Ground-state phase diagram of the hard-core lattice gas on the Lieb lattice

The infinite Lieb lattice consists of the integer points (x, y) with no odd coordinate (type A) or one (type B), with metric R² = x² + y². Each site has an occupation n = 0 or 1, and H = Σ V nᵢnⱼ − Σ μ nᵢ, counting each pair once, with couplings labelled by symmetry class. No two particles may form a pair of class 1.

class | R² | example | pairs per site
1 | 1 | (0,0) to (1,0), A–B | 4/3
2 | 2 | (1,0) to (0,1), B–B | 4/3
3′ | 4 | (−1,0) to (1,0), B–B, a site at its midpoint | 2/3

Bound the ground-state energy per site, E₀, for all real V₂, V₃′, μ_A and μ_B.

With spatial averages θ = ⟨n⟩ and P = ⟨nᵢnⱼ⟩, the energy per site is E = −(1/3)μ_A θ_A − (2/3)μ_B θ_B + (4/3)V₂P₂ + (2/3)V₃′P₃′. An inequality that holds in every state of a small cluster can be averaged over all the cluster's symmetry images. That makes it a linear constraint on these moments in any configuration, periodic or not. Below, a, b, c, … are the values on a cluster's sites, in order, and brackets give the classes of their pairs.

On the pair a (−1,0), b (1,0) [types BB; in class 3′], L₁ = ⟨a(1−b)⟩ = θ_B − P₃′ ≥ 0.
On the right triangle a (−1,0), b (1,0), c (0,1) [types BBB; ac, bc in class 2; ab in 3′], the integer N = a+b−c has ⟨N⟩ = θ_B and ⟨N²⟩ = 3θ_B − 4P₂ + 2P₃′, so N(N−1) ≥ 0 gives L₂ = θ_B − 2P₂ + P₃′ ≥ 0.
On (−1,0), (0,0), (1,0) [types BAB; ab, bc excluded; ac in 3′], (a+b+c−1)(a+b+c−2) ≥ 0 gives L₃ = 1 − θ_A − 2θ_B + P₃′ ≥ 0.
On (0,0), (1,0), (0,1) [types ABB; ab, ac excluded; bc in 2], (a+b+c−1)(a+b+c−2) ≥ 0 gives L₄ = 1 − θ_A − 2θ_B + P₂ ≥ 0.
On the centred square a (0,−1), b (−1,0), c (0,0), d (1,0), e (0,1) [types BBABB; ac, bc, cd, ce excluded; ab, ad, be, de in 2; ae, bd in 3′], N = a+b+c+d+e has ⟨N⟩ = θ_A + 4θ_B and ⟨N²⟩ = θ_A + 4θ_B + 8P₂ + 4P₃′, so (N−1)(N−2) ≥ 0 gives L₅ = 1 − θ_A − 4θ_B + 4P₂ + 2P₃′ ≥ 0.
On the sites of L₅, N = a+b+2c+d+e has ⟨N⟩ = 2θ_A + 4θ_B and ⟨N²⟩ = 4θ_A + 4θ_B + 8P₂ + 4P₃′, so (N−2)(N−3) ≥ 0 gives L₆ = 3 − 3θ_A − 8θ_B + 4P₂ + 2P₃′ ≥ 0.

These, with the obvious θ_A ≥ 0, P₂ ≥ 0 and P₃′ ≥ 0, enclose a polytope with 7 vertices. As E is linear, its least value at a vertex bounds E₀ from below.

vertex | k with Lₖ = 0 | θ_A | θ_B | P₂ | P₃′ | E
I | 1, 2, 3, 4, 5, 6 | 1 | 0 | 0 | 0 | −μ_A/3
II | 1, 2, 3, 4 | 0 | 1 | 1 | 1 | (4V₂ + 2V₃′ − 2μ_B)/3
III | 1, 4, 5, 6 | 0 | 1/2 | 0 | 1/2 | (V₃′ − μ_B)/3
IV | 1, 2 | 0 | 0 | 0 | 0 | 0
V | 3, 4, 6 | 0 | 3/4 | 1/2 | 1/2 | (4V₂ + 2V₃′ − 3μ_B)/6
VI | 2, 3, 5, 6 | 0 | 1/2 | 1/4 | 0 | (V₂ − μ_B)/3
VII | 5 | 0 | 1/4 | 0 | 0 | −μ_B/6

Periodic structures realize these:
I: particles on type A and vacancies on type B.
II: vacancies on type A and particles on type B.
III: particles only where x ≡ 1 mod 2 (3-site cell).
IV: the empty lattice.
V: particles only at (1,0), (0,1), (0,3), with periods (2,2), (2,−2) (6-site √2×√2 cell).
VI: particles only where x + y ≡ 1 mod 4 (6-site √2×√2 cell).
VII: particles only at (0,1), with periods (2,2), (2,−2) (6-site √2×√2 cell).

As all 7 are realized, the bound is always exact. A realized vertex is a ground state wherever no adjacent vertex (in brackets) is lower, for example:
V: 3μ_B ≥ 4V₂ + 2V₃′ + 2μ_A (I), 4V₂ + 2V₃′ ≥ μ_B (II), μ_B ≥ 4V₂ (III), μ_B ≥ 2V₂ + 2V₃′ (VI).
VI: μ_B ≥ V₂ + μ_A (I), 3V₂ + 2V₃′ ≥ μ_B (II), V₃′ ≥ V₂ (III), μ_B ≥ V₂ (IV), 2V₂ + 2V₃′ ≥ μ_B (V), μ_B ≥ 2V₂ (VII).
VII: μ_B ≥ 2μ_A (I), 2V₃′ ≥ μ_B (III), μ_B ≥ 0 (IV), 2V₂ ≥ μ_B (VI).

The last table starts from the box in which each moment has its own range, and admits the Lₖ by cluster size. It counts the region's vertices and those that a structure realizes. The searches whose results were kept took under 0.01 s, with candidate clusters and inequalities already listed.

inequalities | vertices | realized | relative volume
none | 16 | 3 | 76.8
up to 2 sites | 12 | 3 | 38.4
up to 3 sites | 6 | 5 | 1.20
up to 5 sites | 7 | 7 | 1.00